The order of the levels of a one-electron model of Nd

In the continuum in three dimensions, H = −½∇² + V(r) in atomic units, with V(r) = −(1 + 59/(1 + 3.9(e^(1.4r) − 1)))/r. The parameters are round model values. A level's label starts with its number of radial nodes plus ℓ + 1. In what order do the bound levels come, as 60 spin-½ particles fill them, and how short a proof does each step have?

Bounds are rounded outwards (lower ones down, upper ones up), and each staircase's heights away from the curve that it bounds, sometimes with an extra margin. Gaps between levels come from the printed numbers.

At a fixed energy ε, w = √r times the radial function obeys w″ = Qw in the variable ln r, with Q = (ℓ + ½)² + 2r²(V − ε). By Sturm's theorem its zeros count the sector's levels below ε, and raising Q can only remove zeros. So a staircase above Q can prove that one level is below ε, and a staircase below Q that the next is above. The table lists consecutive levels from a validated integration, leaving out the deepest, with the running number of states. It then gives the gap to the next level, between the middles of their intervals and relative to the lower one's binding energy, a separating ε, and the fewest steps found for the two staircases, with at most 60 each and round radii.

level | E between | states | gap | ε | steps
4s | −7.983 and −7.982 | 30 | 24% | – | none found
4p | −6.029 and −6.028 | 36 | 57% | −4 | 25 + 17
4d | −2.581 and −2.580 | 46 | 70% | −1.7 | 26 + 24
5s | −0.7797 and −0.7796 | 48 | 53% | – | none found
5p | −0.3692 and −0.3691 | 54 | 67% | −0.2 | 31 + 22
6s | −0.1218 and −0.1217 | 56 | 33% | – | none found
6p | −0.08117 and −0.08116 | 62 | 27% | – | none found
5d | −0.05892 and −0.05891 | 72 | 8.7% | – | none found
7s | −0.05381 and −0.05380 | 74 | 25% | – | none found
7p | −0.04059 and −0.04058 | 80 | – | – | –
In this model the 60 particles leave two places free in 6p.

One of these pairs of staircases is written out below. On a step of height ±k², let a be k times its length in ln r. Then y = w′/w becomes k(y + k tanh a)/(k + y tanh a) for +k², and k(y − k tan a)/(k + y tan a) for −k². A finite first step starts w at y = k, and the last step adds a zero if it's entered with y < −k. A wall is an infinitely high step, which starts w at zero or ends the count. Each row gives the radius where a step ends, its height (proved in interval arithmetic), a, the new y and the zeros so far. The proof itself uses unrounded a and y.

For 4p < −4, Q = 2.25 − 2r + 8r² − 1180r/(39e^(1.4r) − 29), and a staircase above Q must give at least three zeros:
r | height | a | y | zeros
0.0105 | 2.26 | – | 1.503 | 0
0.017 | 1.06 | 0.4961 | 1.183 | 0
0.0225 | 0.39 | 0.1750 | 0.9721 | 0
0.0275 | −0.15 | 0.07772 | 0.7879 | 0
0.033 | −0.61 | 0.1424 | 0.5906 | 0
0.038 | −1.09 | 0.1473 | 0.4019 | 0
0.044 | −1.51 | 0.1801 | 0.1681 | 0
0.051 | −1.98 | 0.2077 | −0.1253 | 0
0.058 | −2.5 | 0.2034 | −0.4589 | 0
0.067 | −2.98 | 0.2490 | −0.9629 | 0
0.079 | −3.56 | 0.3109 | −1.877 | 0
0.14 | −4.25 | 1.180 | 5.694 | 1
0.18 | −6.82 | 0.6563 | 1.375 | 1
0.22 | −7.88 | 0.5633 | −0.3043 | 1
0.51 | −8.57 | 2.461 | 1.904 | 2
0.59 | −7.73 | 0.4051 | 0.5502 | 2
0.66 | −6.83 | 0.2930 | −0.2240 | 2
0.73 | −5.79 | 0.2426 | −0.8387 | 2
0.81 | −4.48 | 0.2201 | −1.440 | 2
0.89 | −3.04 | 0.1642 | −2.003 | 2
1 | −0.88 | 0.1093 | −2.751 | 2
1.15 | 2.37 | 0.2152 | −3.901 | 2
1.4 | 8.47 | 0.5725 | −7.814 | 2
2.15 | 31.61 | 2.412 | 6.205 | 3
∞ | wall | – | – | 3

For 4d > −4, Q = 6.25 − 2r + 8r² − 1180r/(39e^(1.4r) − 29), and a staircase below Q must give at most one zero:
r | height | a | y | zeros
0.045 | 1.94 | – | 1.393 | 0
0.062 | 0.75 | 0.2775 | 1.134 | 0
0.077 | −0.15 | 0.08392 | 0.8836 | 0
0.091 | −0.89 | 0.1576 | 0.6386 | 0
0.105 | −1.54 | 0.1776 | 0.3807 | 0
0.12 | −2.14 | 0.1953 | 0.08682 | 0
0.14 | −2.83 | 0.2593 | −0.3546 | 0
0.165 | −3.54 | 0.3091 | −1.017 | 0
0.205 | −4.36 | 0.4532 | −2.666 | 0
0.49 | −5.39 | 2.023 | 0.6280 | 1
0.57 | −4.75 | 0.3296 | −0.1070 | 1
0.65 | −3.97 | 0.2617 | −0.6499 | 1
0.74 | −2.97 | 0.2235 | −1.139 | 1
0.85 | −1.65 | 0.1780 | −1.631 | 1
1 | 0.21 | 0.07448 | −2.171 | 1
1.25 | 3.11 | 0.3935 | −2.802 | 1
∞ | 8.7 | – | k ≈ 2.950 | 1